# Superexchange as a rigorous lower bound: one C–C π bond and one C–Cl σ bond of cis-dichloroethylene with its C3–Cl4 bond stretched to 2.90 Å

cis-dichloroethylene (C₂H₂Cl₂, SMILES Cl/C=C\Cl, with its heavy atoms numbered from the left), with its C3–Cl4 bond stretched from 1.71 to 2.90 Å. Bond lengths in Å: C2–C3 1.32. We keep 4 electrons in 4 atom-centred combinations of RHF/6-31G orbitals, and freeze the other 44. They are 1 = sp(C3→Cl4), 2 = p(Cl4→C3), 3 = pz(C2), 4 = pz(C3). Only the Coulomb integrals (pp|qq) and the larger exchange integrals (pq|pq) are kept, and the mean field of the others is included in h.

H = Σ h_pq E_pq + ½ Σ (pq|rs) (E_pq E_rs − δ_qr E_ps), where E_pq = a†_p↑ a_q↑ + a†_p↓ a_q↓. It is defined by these rounded integrals, in units of 10 millihartree, with h_pq = h_qp and (pq|rs) = (qp|rs) = (rs|pq). Any others are zero.
h11 = −146, h22 = −113, h33 = −120, h44 = −142, h12 = −9, h34 = −15
(11|11) = 63, (11|22) = 24, (11|33) = 31, (11|44) = 55, (22|22) = 50, (22|33) = 15, (22|44) = 20, (33|33) = 62, (33|44) = 33, (44|44) = 61
(14|14) = 4

Proved bounds are rounded outwards, and the gaps between them come from the printed numbers. Means, estimates and other approximate numbers below are rounded one at a time, so a list of them can miss its exact total in the last digit, and one that shows as zero may just be small. The bounds and gains that are used to compare choices come from unrounded coefficients, so a proof with rounded ones can differ from them. Choices that are combined are tuned again together, so their gains do not simply add.

The aim is to bound the lowest energy E of 4 electrons from below, starting from the limit of weak hopping. Write n_p = E_pp, T_pq = E_pq + E_qp and S_p for the spin in orbital p, with numbers in place of subscripts, as in T12.

## Charges, spins and hops

An exchange integral K = (pq|pq) contributes −2K S_p·S_q − ½ K n_p n_q, and also moves a pair between the occupations (n_p, n_q) = (2, 0) and (0, 2) with the amplitude K. Adding K to the energy of each of those two makes that pair hopping a square. Dropping these squares leaves
H ≥ D − 9 T12 − 15 T34 − 8 S1·S4,
where D depends only on the occupations. It is Σ h_pp n_p, plus (pp|pp) for each doubly occupied orbital, plus ((pp|qq) − ½ K) n_p n_q for each p < q, less K where they hold (2, 0) or (0, 2).

Writing the occupations of orbitals 1 to 4 in a row, D is lowest for 1111, where it is −345. If the hops t T_pq between two singly occupied orbitals lead to occupations that are higher by Δ and Δ′, second-order perturbation theory lowers their singlet by J ≈ 2t²/Δ + 2t²/Δ′. That is Anderson's superexchange, which is an estimate and not a bound.

| hop | t | rise in D | estimated J |
| --- | --- | --- | --- |
| T12 | −9 | 55 (to 2011), 10 (to 0211) | 19.15 |
| T34 | −15 | 24 (to 1120), 33 (to 1102) | 32.39 |

## A trial state

H is small enough to diagonalize numerically, so we use the ground state to choose the total spin and up to six ways to pair the spins. Start from a spin state Φ with the occupations 1111, creating the electrons in the order of their orbitals. A bracket [pq] means that the spins of p and q are ↑↓ − ↓↑. Then mix in the hops, with amplitudes that are tuned between 0 and twice the estimate −t/Δ, and rounded:
Φ = 5[12][34] + [13][24]
X = 0.14 E12 + 0.55 E21 + 0.36 E34 + 0.38 E43
ψ = (1 + X + X²/2) Φ
Summing exactly over its determinants gives, for the main couplings and hops,
⟨S1·S2⟩ ≈ −0.54, ⟨S1·S4⟩ ≈ 0.05, ⟨S3·S4⟩ ≈ −0.56
⟨T12⟩ ≈ 1.51, ⟨T34⟩ ≈ 1.70
The hops contribute −39.096 to its energy and the rest of H −334.784, both rounded up, so E ≤ −373.88.

## Completing the square on each hop

When orbitals p and q hold two electrons, T_pq connects only their singlet |s⟩ to |20⟩ and |02⟩, each with the amplitude √2. For any α, α′ > 0 take the vectors x = α|20⟩ + √2 t|s⟩ and y = α′|02⟩ + √2 t|s⟩. The nonnegative operator xx†/α + yy†/α′ is then that part of t T_pq, plus α|20⟩⟨20| + α′|02⟩⟨02| + J|s⟩⟨s|. When they hold one or three electrons, T_pq has the eigenvalues ±1, so t T_pq + |t| ≥ 0. Altogether,
t T_pq ≥ −F(n_p, n_q) − J |s⟩⟨s|, with J = 2t²/α + 2t²/α′,
where F(2, 0) = α, F(0, 2) = α′, F = |t| when n_p + n_q is odd, and F = 0 otherwise. On singly occupied orbitals |s⟩⟨s| = ¼ − S_p·S_q.

A larger α gives a smaller J, but it is taken from the energy of the ionic occupations, which mustn't sink below the rest. So α can be about Δ, less |t| for each other hop that the transfer leaves with an odd number of electrons, plus the spin energy that the transfer destroys. Occupations with two transfers limit the sum of two α, and at a fixed sum, Σ t²/α is least with each α in proportion to |t|. These values were tuned numerically, and each J is rounded up. To allow for rounding, the tuning for a proof keeps 1.5 millihartree to spare on all the occupations but those of Φ.

| hop | Σ of the sizes of the other hops at its ends | α | α′ | J |
| --- | --- | --- | --- | --- |
| T12 | 0 | 45 | 21 | 11.32 |
| T34 | 0 | 46 | 34 | 23.02 |

Now H is at least D − Σ F plus spin terms. These are −J/4 for each hop whose orbitals are both singly occupied, and the Heisenberg model
11.32 S1·S2 − 8 S1·S4 + 23.02 S3·S4

## Bounding the spins

Each S_p·S_q lies between −¾ and ¼, which gives about −27.76. But a spin can't satisfy all its couplings at once, so split the model into clusters and bound each whole. Three spins with the couplings a, b and c have their lowest doublet at −(a + b + c)/4 − ½ √(a² + b² + c² − ab − bc − ca), because adding (a + b + c)/4 leaves an operator whose square is constant on doublets. The formula for three spins also gives the lowest singlet of four spins, with a, b, c = J12 + J34, J13 + J24, J14 + J23 in terms of their couplings. Every level of four spins that isn't a singlet appears among the four states with one spin down.

- 11.32 S1·S2 − 8 S1·S4 + 23.02 S3·S4 has a, b, c = 34.34, 0, −8, so the lowest singlet is near −26.07, the lowest state with one spin down near −14.99 and the state with all spins up near 6.59. It is at least −26.07.

With −J/4 for each hop between lone spins, summed and rounded down, the spin terms in 1111 are at least −26.07 − 8.59 = −34.66.

## Checking the occupations

An empty or doubly occupied orbital has no spin, so it drops out of its clusters, and what is left of each is bounded in the same way, rounding down. What remains is a classical problem: to find the lowest total among the 19 ways to occupy the orbitals. The closest contenders are these.

| occupations | D − D(1111) | Σ F | spin terms, at least | total |
| --- | --- | --- | --- | --- |
| 1111 | 0 | 0 | −34.66 | −34.66 |
| 0211 | 10 | 21 | −23.03 | −34.03 |
| 0202 | 22 | 55 | 0 | −33 |
| 1120 | 24 | 46 | −11.32 | −33.32 |
| 2020 | 58 | 91 | 0 | −33 |

The other 14 have totals of at least −20. Hence E ≥ −345 − 34.66 = −379.66.

The lower bound is at most 5.78 below the upper bound. Evaluating each nonnegative part in ψ shows where that slack lies.

| part | slack |
| --- | --- |
| the squares for T12 | 0.72 |
| the squares for T34 | 1.53 |
| the squares for pair hopping | 0.20 |
| the bounds on the spin terms | 0.02 |
| occupations whose total isn't the lowest | 3.31 |

## Letting α depend on the other orbitals

A transfer can cost much less once other electrons have moved, and a single α has to respect the cheapest case. The least rise in D for each of the main hops between lone spins, first from 1111 and then from any occupations with one electron at each of its ends, is: T12, 10 and −11; T34, 24 and 3.

The other orbitals' occupations commute with T_pq, so its squares may depend on them. When they differ from those in 1111, use other values β and β′ in place of α and α′. The singlet then costs 2t²/β + 2t²/β′, and any excess over J, rounded up, becomes F(1, 1).

With everything optimized again and nothing rounded, the bound would be about −379.05 without any β. From there, using β for one hop would gain (computed, not proved): T12, 1.54; T34, 2.44. Doing it for all of these would gain 3.16. A hop can help with others though not alone, so start from all of them, and leave out each in turn, smallest gain first, if nine tenths of that total remains. Do it for T12 and T34.

| hop | α | α′ | J | β, β′ and F(1, 1) |
| --- | --- | --- | --- | --- |
| T12 | 64 | 19 | 11.06 | 32, 19, 2.53 |
| T34 | 41 | 50 | 19.98 | 56, 33, 1.7 |

The clusters become
- 11.06 S1·S2 − 8 S1·S4 + 19.98 S3·S4 has a, b, c = 31.04, 0, −8, so the lowest singlet is near −23.62, the lowest state with one spin down near −12.87 and the state with all spins up near 5.76. It is at least −23.62.

With −J/4 for each hop between lone spins, summed and rounded down, the spin terms in 1111 are at least −23.62 − 7.76 = −31.38.

| occupations | D − D(1111) | Σ F | spin terms, at least | total |
| --- | --- | --- | --- | --- |
| 1111 | 0 | 0 | −31.38 | −31.38 |
| 0211 | 10 | 20.7 | −19.99 | −30.69 |
| 0202 | 22 | 52 | 0 | −30 |
| 1120 | 24 | 43.53 | −11.07 | −30.6 |
| 1102 | 33 | 52.53 | −11.07 | −30.6 |
| 2011 | 55 | 65.7 | −19.99 | −30.69 |
| 2020 | 58 | 88 | 0 | −30 |

The other 12 have totals of at least −24. Hence E ≥ −345 − 31.38 = −376.38.

The lower bound is at most 2.50 below the upper bound. Evaluating each nonnegative part in ψ shows where that slack lies.

| part | slack |
| --- | --- |
| the squares for T12 | 0.53 |
| the squares for T34 | 0.90 |
| the squares for pair hopping | 0.20 |
| the bounds on the spin terms | 0.01 |
| occupations whose total isn't the lowest | 0.86 |

## Result

So −376.38 ≤ E ≤ −373.88 is proved for this Hamiltonian. The window is 2.50 wide (about 25 millihartree). Diagonalizing in floating point gives E ≈ −374.83, which isn't part of the proof.

# The same method for 6 electrons in 5 orbitals of ethenethiol with its C2–S bond stretched to 3.65 Å

Ethenethiol (C₂H₄S, SMILES C=CS, with its heavy atoms numbered from the left), with its C2–S bond stretched from 1.75 to 3.65 Å. Bond lengths in Å: C1–C2 1.32. We keep 6 electrons in 5 atom-centred combinations of RHF/6-31G* orbitals, and freeze the other 26. They are 1 = p(C2→S), 2 = p(S→C2), 3 = pz(C1), 4 = pz(C2), 5 = pz(S). Only the Coulomb integrals (pp|qq) and the larger exchange integrals (pq|pq) are kept, and the mean field of the others is included in h.

H = Σ h_pq E_pq + ½ Σ (pq|rs) (E_pq E_rs − δ_qr E_ps), where E_pq = a†_p↑ a_q↑ + a†_p↓ a_q↓. It is defined by these rounded integrals, in units of 10 millihartree, with h_pq = h_qp and (pq|rs) = (qp|rs) = (rs|pq). Any others are zero.
h11 = −168, h22 = −168, h33 = −138, h44 = −164, h55 = −168, h12 = −7, h34 = −15
(11|11) = 61, (11|22) = 19, (11|33) = 32, (11|44) = 54, (11|55) = 16, (22|22) = 43, (22|33) = 13, (22|44) = 17, (22|55) = 39, (33|33) = 61, (33|44) = 34, (33|55) = 11, (44|44) = 62, (44|55) = 14, (55|55) = 46
(14|14) = 3

The aim is to bound the lowest energy E of 6 electrons from below, starting from the limit of weak hopping.

## Charges, spins and hops

An exchange integral K = (pq|pq) contributes −2K S_p·S_q − ½ K n_p n_q, and also moves a pair between the occupations (n_p, n_q) = (2, 0) and (0, 2) with the amplitude K. Adding K to the energy of each of those two makes that pair hopping a square. Dropping these squares leaves
H ≥ D − 7 T12 − 15 T34 − 6 S1·S4,
where D depends only on the occupations. It is Σ h_pp n_p, plus (pp|pp) for each doubly occupied orbital, plus ((pp|qq) − ½ K) n_p n_q for each p < q, less K where they hold (2, 0) or (0, 2).

Writing the occupations of orbitals 1 to 5 in a row, D is lowest for 11112, where it is −600.5.

| hop | t | rise in D | estimated J |
| --- | --- | --- | --- |
| T12 | −7 | 50.5 (to 20112), 15.5 (to 02112) | 8.26 |
| T34 | −15 | 22.5 (to 11202), 32.5 (to 11022) | 33.85 |

## A trial state

H is small enough to diagonalize numerically, so we use the ground state to choose the total spin and up to six ways to pair the spins. Start from a spin state Φ with the occupations 11112, creating the electrons in the order of their orbitals. A bracket [pq] means that the spins of p and q are ↑↓ − ↓↑. Then mix in the hops, with amplitudes that are tuned between 0 and twice the estimate −t/Δ, and rounded:
Φ = 5[12][34] + [13][24]
X = 0.14 E12 + 0.37 E21 + 0.41 E34 + 0.38 E43
ψ = (1 + X + X²/2) Φ
Summing exactly over its determinants gives, for the main couplings and hops,
⟨S1·S2⟩ ≈ −0.62, ⟨S1·S4⟩ ≈ 0.06, ⟨S3·S4⟩ ≈ −0.55
⟨T12⟩ ≈ 1.32, ⟨T34⟩ ≈ 1.73
The hops contribute −35.129 to its energy and the rest of H −590.545, both rounded up, so E ≤ −625.67.

## Completing the square on each hop

These values were tuned numerically, and each J is rounded up.

| hop | Σ of the sizes of the other hops at its ends | α | α′ | J |
| --- | --- | --- | --- | --- |
| T12 | 0 | 38 | 19 | 7.74 |
| T34 | 0 | 44 | 38 | 22.07 |

Now H is at least D − Σ F plus spin terms. These are −J/4 for each hop whose orbitals are both singly occupied, and the Heisenberg model
7.74 S1·S2 − 6 S1·S4 + 22.07 S3·S4

## Bounding the spins

In 11112 only orbitals 1, 2, 3 and 4 have spins, so concentrate on the couplings among those, and bound each of the others by itself. Each S_p·S_q lies between −¾ and ¼, which gives about −23.86. But a spin can't satisfy all its couplings at once, so split the model into clusters and bound each whole.

- 7.74 S1·S2 − 6 S1·S4 + 22.07 S3·S4 has a, b, c = 29.81, 0, −6, so the lowest singlet is near −22.56, the lowest state with one spin down near −14.93 and the state with all spins up near 5.95. It is at least −22.57.

With −J/4 for each hop between lone spins, summed and rounded down, the spin terms in 11112 are at least −22.57 − 7.46 = −30.03.

## Checking the occupations

What remains is a classical problem: to find the lowest total among the 45 ways to occupy the orbitals. The closest contenders are these.

| occupations | D − D(11112) | Σ F | spin terms, at least | total |
| --- | --- | --- | --- | --- |
| 11112 | 0 | 0 | −30.03 | −30.03 |
| 11202 | 22.5 | 44 | −7.75 | −29.25 |
| 02022 | 28.5 | 57 | 0 | −28.5 |
| 20202 | 53.5 | 82 | 0 | −28.5 |

The other 41 have totals of at least −25.58. Hence E ≥ −600.5 − 30.03 = −630.53.

The lower bound is at most 4.86 below the upper bound.

| part | slack |
| --- | --- |
| the squares for T12 | 0.66 |
| the squares for T34 | 0.96 |
| the squares for pair hopping | 0.09 |
| the bounds on the spin terms | 0.04 |
| occupations whose total isn't the lowest | 3.12 |
| rounding of the total and of the rows above | −0.01 |

## Letting α depend on the other orbitals

The least rise in D for each of the main hops between lone spins, first from 11112 and then from any occupations with one electron at each of its ends, is: T12, 15.5 and −88; T34, 22.5 and 1.

The other orbitals' occupations commute with T_pq, so its squares may depend on them. When they differ from those in 11112, use other values β and β′ in place of α and α′.

With everything optimized again and nothing rounded, the bound would be about −630.06 without any β. From there, using β for one hop would gain (computed, not proved): T12, 1.72; T34, 2.44. Doing it for all of these would gain 2.90. A hop can help with others though not alone, so start from all of them, and leave out each in turn, smallest gain first, if nine tenths of that total remains. Do it for T12 and T34.

| hop | α | α′ | J | β, β′ and F(1, 1) |
| --- | --- | --- | --- | --- |
| T12 | 54 | 19 | 6.98 | 34, 20, 0.81 |
| T34 | 41 | 51 | 19.8 | 46, 35, 2.84 |

The clusters become
- 6.98 S1·S2 − 6 S1·S4 + 19.8 S3·S4 has a, b, c = 26.78, 0, −6, so the lowest singlet is near −20.31, the lowest state with one spin down near −13.44 and the state with all spins up near 5.20. It is at least −20.31.

With −J/4 for each hop between lone spins, summed and rounded down, the spin terms in 11112 are at least −20.31 − 6.7 = −27.01.

| occupations | D − D(11112) | Σ F | spin terms, at least | total |
| --- | --- | --- | --- | --- |
| 11112 | 0 | 0 | −27.01 | −27.01 |
| 12111 | 5 | 9.84 | −20.1 | −24.94 |
| 02121 | 11.5 | 35 | 0 | −23.5 |
| 02112 | 15.5 | 21.84 | −19.8 | −26.14 |
| 11202 | 22.5 | 41.81 | −6.99 | −26.3 |
| 12201 | 26.5 | 53 | 0 | −26.5 |
| 02022 | 28.5 | 55 | 0 | −26.5 |
| 11022 | 32.5 | 51.81 | −6.99 | −26.3 |
| 20112 | 50.5 | 56.84 | −19.8 | −26.14 |
| 20202 | 53.5 | 80 | 0 | −26.5 |

The other 35 have totals of at least −16.5. Hence E ≥ −600.5 − 27.01 = −627.51.

The lower bound is at most 1.84 below the upper bound.

| part | slack |
| --- | --- |
| the squares for T12 | 0.41 |
| the squares for T34 | 0.42 |
| the squares for pair hopping | 0.09 |
| the bounds on the spin terms | 0.02 |
| occupations whose total isn't the lowest | 0.90 |

## Result

So −627.51 ≤ E ≤ −625.67 is proved for this Hamiltonian. The window is 1.84 wide (about 18 millihartree). Diagonalizing in floating point gives E ≈ −626.35, which isn't part of the proof.

# The same method for one C–C π bond and one C–C σ bond of the molecule C=C=C(C)[SiH3] with its C3–C4 bond stretched to 2.75 Å

The molecule C₄H₈Si (SMILES C=C=C(C)[SiH3], with its heavy atoms numbered from the left), with its C3–C4 bond stretched from 1.51 to 2.75 Å. Bond lengths in Å: C1–C2 1.30. We keep 4 electrons in 4 atom-centred combinations of RHF/6-31G orbitals, and freeze the other 42. They are 1 = p(C1), 2 = p(C2), 3 = sp(C3→C4), 4 = sp(C4→C3). Only the Coulomb integrals (pp|qq) are kept, and the mean field of the others is included in h.

H = Σ h_pq E_pq + ½ Σ (pq|rs) (E_pq E_rs − δ_qr E_ps), where E_pq = a†_p↑ a_q↑ + a†_p↓ a_q↓. It is defined by these rounded integrals, in units of 10 millihartree, with h_pq = h_qp and (pq|rs) = (qp|rs) = (rs|pq). Any others are zero.
h11 = −103, h22 = −118, h33 = −118, h44 = −93, h12 = −17, h13 = 3, h23 = −15, h24 = 1, h34 = −8
(11|11) = 60, (11|22) = 34, (11|33) = 19, (11|44) = 12, (22|22) = 65, (22|33) = 32, (22|44) = 16, (33|33) = 62, (33|44) = 26, (44|44) = 58

The aim is to bound the lowest energy E of 4 electrons from below, starting from the limit of weak hopping.

## Charges, spins and hops

H = D − 17 T12 + 3 T13 − 15 T23 + T24 − 8 T34,
where D depends only on the occupations. It is Σ h_pp n_p, plus (pp|pp) for each doubly occupied orbital, plus (pp|qq) n_p n_q for each p < q.

Writing the occupations of orbitals 1 to 4 in a row, D is lowest for 1111, where it is −293.

| hop | t | rise in D | estimated J |
| --- | --- | --- | --- |
| T12 | −17 | 24 (to 2011), 33 (to 0211) | 41.60 |
| T13 | 3 | 44 (to 2101), 40 (to 0121) | 0.86 |
| T23 | −15 | 38 (to 1201), 25 (to 1021) | 29.84 |
| T24 | 1 | 52 (to 1210), 39 (to 1012) | 0.09 |
| T34 | −8 | 34 (to 1120), 34 (to 1102) | 7.53 |

## A trial state

H is small enough to diagonalize numerically, so we use the ground state to choose the total spin and up to six ways to pair the spins. Start from a spin state Φ with the occupations 1111, creating the electrons in the order of their orbitals. A bracket [pq] means that the spins of p and q are ↑↓ − ↓↑. Then mix in the hops, with amplitudes that are tuned between 0 and twice the estimate −t/Δ, and rounded:
Φ = 10[12][34] − 3[13][24]
X = 0.47 E12 + 0.41 E21 − 0.14 E13 + 0.33 E23 + 0.39 E32 − 0.05 E42 + 0.24 E34 + 0.21 E43
ψ = (1 + X + X²/2) Φ
Summing exactly over its determinants gives, for the main couplings and hops,
⟨S1·S2⟩ ≈ −0.46, ⟨S2·S3⟩ ≈ −0.18, ⟨S3·S4⟩ ≈ −0.55
⟨T12⟩ ≈ 1.52, ⟨T23⟩ ≈ 0.82, ⟨T34⟩ ≈ 1.02
The hops contribute −46.35 to its energy and the rest of H −280.56, both rounded up, so E ≤ −326.91.

## Completing the square on each hop

These values were tuned numerically, and each J is rounded up.

| hop | Σ of the sizes of the other hops at its ends | α | α′ | J |
| --- | --- | --- | --- | --- |
| T12 | 19 | 41 | 47 | 26.4 |
| T13 | 40 | 37 | 40 | 0.94 |
| T23 | 29 | 35 | 33 | 26.5 |
| T24 | 40 | 13 | 12 | 0.33 |
| T34 | 19 | 21 | 23 | 11.67 |

Now H is at least D − Σ F plus spin terms. These are −J/4 for each hop whose orbitals are both singly occupied, and the Heisenberg model
26.4 S1·S2 + 0.94 S1·S3 + 26.5 S2·S3 + 0.33 S2·S4 + 11.67 S3·S4

## Bounding the spins

Each S_p·S_q lies between −¾ and ¼, which gives about −49.38. But a spin can't satisfy all its couplings at once, so split the model into clusters and bound each whole.

- 26.4 S1·S2 + 0.94 S1·S3 + 26.5 S2·S3 + 0.33 S2·S4 + 11.67 S3·S4 has a, b, c = 38.07, 1.27, 26.5, so the lowest singlet is near −32.76, the lowest state with one spin down near −24.69 and the state with all spins up near 16.46. It is at least −32.76.

With −J/4 for each hop between lone spins, summed and rounded down, the spin terms in 1111 are at least −32.76 − 16.46 = −49.22.

## Checking the occupations

What remains is a classical problem: to find the lowest total among the 19 ways to occupy the orbitals. The closest contenders are these.

| occupations | D − D(1111) | Σ F | spin terms, at least | total |
| --- | --- | --- | --- | --- |
| 1111 | 0 | 0 | −49.22 | −49.22 |
| 2011 | 24 | 60 | −11.68 | −47.68 |
| 2020 | 49 | 95 | 0 | −46 |
| 0202 | 58 | 105 | 0 | −47 |
| 2002 | 67 | 113 | 0 | −46 |

The other 14 have totals of at least −45. Hence E ≥ −293 − 49.22 = −342.22.

The lower bound is at most 15.31 below the upper bound.

| part | slack |
| --- | --- |
| the squares for T12 | 1.76 |
| the squares for T23 | 3.66 |
| the squares for T34 | 3.35 |
| the squares for the weaker hops | 3.12 |
| the bounds on the spin terms | 0.12 |
| occupations whose total isn't the lowest | 3.30 |

## Letting α depend on the other orbitals

The least rise in D for each of the main hops between lone spins, first from 1111 and then from any occupations with one electron at each of its ends, is: T12, 24 and 15; T13, 40 and 24; T23, 25 and 0; T24, 39 and 23; T34, 34 and 25.

The other orbitals' occupations commute with T_pq, so its squares may depend on them. When they differ from those in 1111, use other values β and β′ in place of α and α′.

With everything optimized again and nothing rounded, the bound would be about −341.30 without any β. From there, using β for one hop would gain (computed, not proved): T12, 3.05; T13, 0.01; T23, 5.58; T24, 0.01; T34, 2.75. Doing it for all of these would gain 5.59. A hop can help with others though not alone, so start from all of them, and leave out each in turn, smallest gain first, if nine tenths of that total remains. Do it for T23.

| hop | α | α′ | J | β, β′ and F(1, 1) |
| --- | --- | --- | --- | --- |
| T12 | 39 | 48 | 26.87 | none |
| T13 | 29 | 29 | 1.25 | none |
| T23 | 51 | 38 | 20.67 | 21, 21, 22.19 |
| T24 | 9.7 | 9.7 | 0.42 | none |
| T34 | 31 | 31 | 8.26 | none |

The clusters become
- 26.87 S1·S2 + 1.25 S1·S3 + 20.67 S2·S3 + 0.42 S2·S4 + 8.26 S3·S4 has a, b, c = 35.13, 1.67, 20.67, so the lowest singlet is near −28.90, the lowest state with one spin down near −22.30 and the state with all spins up near 14.37. It is at least −28.91.

With −J/4 for each hop between lone spins, summed and rounded down, the spin terms in 1111 are at least −28.91 − 14.37 = −43.28.

| occupations | D − D(1111) | Σ F | spin terms, at least | total |
| --- | --- | --- | --- | --- |
| 1111 | 0 | 0 | −43.28 | −43.28 |
| 2011 | 24 | 58 | −8.27 | −42.27 |
| 1021 | 25 | 67 | 0 | −42 |
| 0211 | 33 | 67 | −8.27 | −42.27 |
| 1120 and one more with the same numbers | 34 | 50 | −26.88 | −42.88 |
| 1201 | 38 | 80 | 0 | −42 |
| 2020 | 49 | 91 | 0 | −42 |
| 0202 | 58 | 100 | 0 | −42 |
| 2002 | 67 | 108.7 | 0 | −41.7 |
| 0220 | 76 | 117.7 | 0 | −41.7 |

The other 8 have totals of at least −29.43. Hence E ≥ −293 − 43.28 = −336.28.

The lower bound is at most 9.37 below the upper bound.

| part | slack |
| --- | --- |
| the squares for T12 | 1.91 |
| the squares for T23 | 2.29 |
| the squares for T34 | 1.53 |
| the squares for the weaker hops | 2.69 |
| the bounds on the spin terms | 0.01 |
| occupations whose total isn't the lowest | 0.92 |
| rounding of the total and of the rows above | 0.02 |

## Result

So −336.28 ≤ E ≤ −326.91 is proved for this Hamiltonian. The window is 9.37 wide (about 94 millihartree). Diagonalizing in floating point gives E ≈ −328.08, which isn't part of the proof.